Stability against breakup of a negative biexciton with hole masses 3 and 1 and electron mass 5

Five point charges move in continuous three-dimensional space, with H = Σ pᵢ²/2mᵢ + Σᵢ<ⱼ qᵢqⱼ/rᵢⱼ and ħ = 1. Particles 1 to 5 have charges −1, −1, −1, +1, +1 and masses 5, 5, 5, 3, 1. E is the bottom of the spectrum, at zero total momentum. No exclusion principle is imposed, as if identical particles were bosons or all had different internal states. Labels such as 14 name groups of particles. Is there a bound state, and by how much?

All bounds are rounded outwards (lower ones down, upper ones up). Percentages come from the printed numbers and, except the first trial function's, are rounded down.

By the HVZ theorem the continuum starts at the lowest breakup into two fragments. A trial energy proves binding only against lower bounds on those. A fragment with no attraction counts as 0, and a pair with attraction −g/r and ν = 1/mᵢ + 1/mⱼ has −g²/(2ν). Triples are bounded below by a verified local energy (Barta) or by their pairs, and quadruples by a splitting into triples. Upper bounds come from Gaussians or from their own breakups. Rounded outwards:
14, 24, 34: g = 1, ν = 8/15, energy −0.9375
15, 25, 35: g = 1, ν = 1.2, energy [−0.41667, −0.41666]
124, 134, 234: [−0.99617, −0.98874], at least 5.4% below its pair 14
125, 135, 235: [−0.45247, −0.45077], at least 8.1% below its pair 15
145, 245, 345: [−0.93900, −0.93750], not shown to be below its pair 14
1234: [−1.42067, −0.98874]
1235: [−0.67604, −0.45077]
1245, 1345, 2345: [−1.59514, −1.41156]

The breakups, up to symmetry, are:
fragments | their charges | energy
1245 + 3 | 0, −1 | [−1.59514, −1.41156]
124 + 35 | −1, 0 | [−1.41284, −1.40540]
125 + 34 | −1, 0 | [−1.38997, −1.38827]
1234 + 5 | −2, +1 | [−1.42067, −0.98874]
145 + 23 | +1, −2 | [−0.93900, −0.93750]
1235 + 4 | −2, +1 | [−0.67604, −0.45077]
123 + 45 | −3, +2 | 0
The threshold is in [−1.59514, −1.41156].

A first trial function is exp(−Σ aᵢⱼrᵢⱼ²), with a₁₄ = a₂₄ = a₃₄ = 0.21, a₁₅ = a₂₅ = a₃₅ = 0.073 and the rest zero. Its kinetic energy is (3/2)Σaν ≈ (3/2)(3 × 0.21 × 8/15 + 3 × 0.073 × 1.2) ≈ 0.898. Each ⟨1/r⟩ is √(8/(πΩ)), where Ω is the pair's resistance in a network of conductances aᵢⱼ: Ω₁₂ = Ω₁₃ = Ω₂₃ = 7.067, Ω₁₄ = Ω₂₄ = Ω₃₄ = 3.943, Ω₁₅ = Ω₂₅ = Ω₃₅ = 6.922, Ω₄₅ = 6.154. The potential energy is 3 × 0.6003 − 3 × 0.8036 − 3 × 0.6065 + 0.6433 ≈ −1.786. The total, about −0.888, is 44% short of −1.59514.

Sums of such Gaussians, symmetrized and with every aᵢⱼ locally optimized as a random search adds terms, under a growing cap on their widths, give in ball arithmetic the upper bounds U. Margins are relative, and rounded down.
Gaussians | U | margin below −1.59514 | below −1.41156 (no proof) | seconds
1 | −1.223 | −23.4% | −13.4% | 0.03
4 | −1.413 | −11.5% | 0.102% | 0.2
12 | −1.474 | −7.60% | 4.42% | 1.0
35 | −1.49426 | −6.33% | 5.85% | 3.0
100 | −1.49835 | −6.07% | 6.14% | 9.6
300 | −1.49895 | −6.04% | 6.19% | 52

The best U is 0.087 below the fragments' own upper bound, but two upper bounds prove nothing. Binding stays unproved until 1245 + 3 can be shown to lie above −1.49895. A separate splitting of H into triples gives E ≥ −2.3760, so the binding energy is at most 0.965.

In the last trial state (⟨1/r⟩ is rounded so as to raise the energy, and ⟨r⟩ is uncertified):
pairs | qᵢqⱼ | ⟨1/r⟩ | ⟨r⟩ | ⟨r⟩ of the pair alone
12, 13, 23 | +1 | 0.51545 | 2.49 | –
14, 24, 34 | −1 | 1.0466 | 1.74 | 0.800
15, 25, 35 | −1 | 0.65324 | 2.26 | 1.80
45 | +1 | 0.55551 | 2.37 | –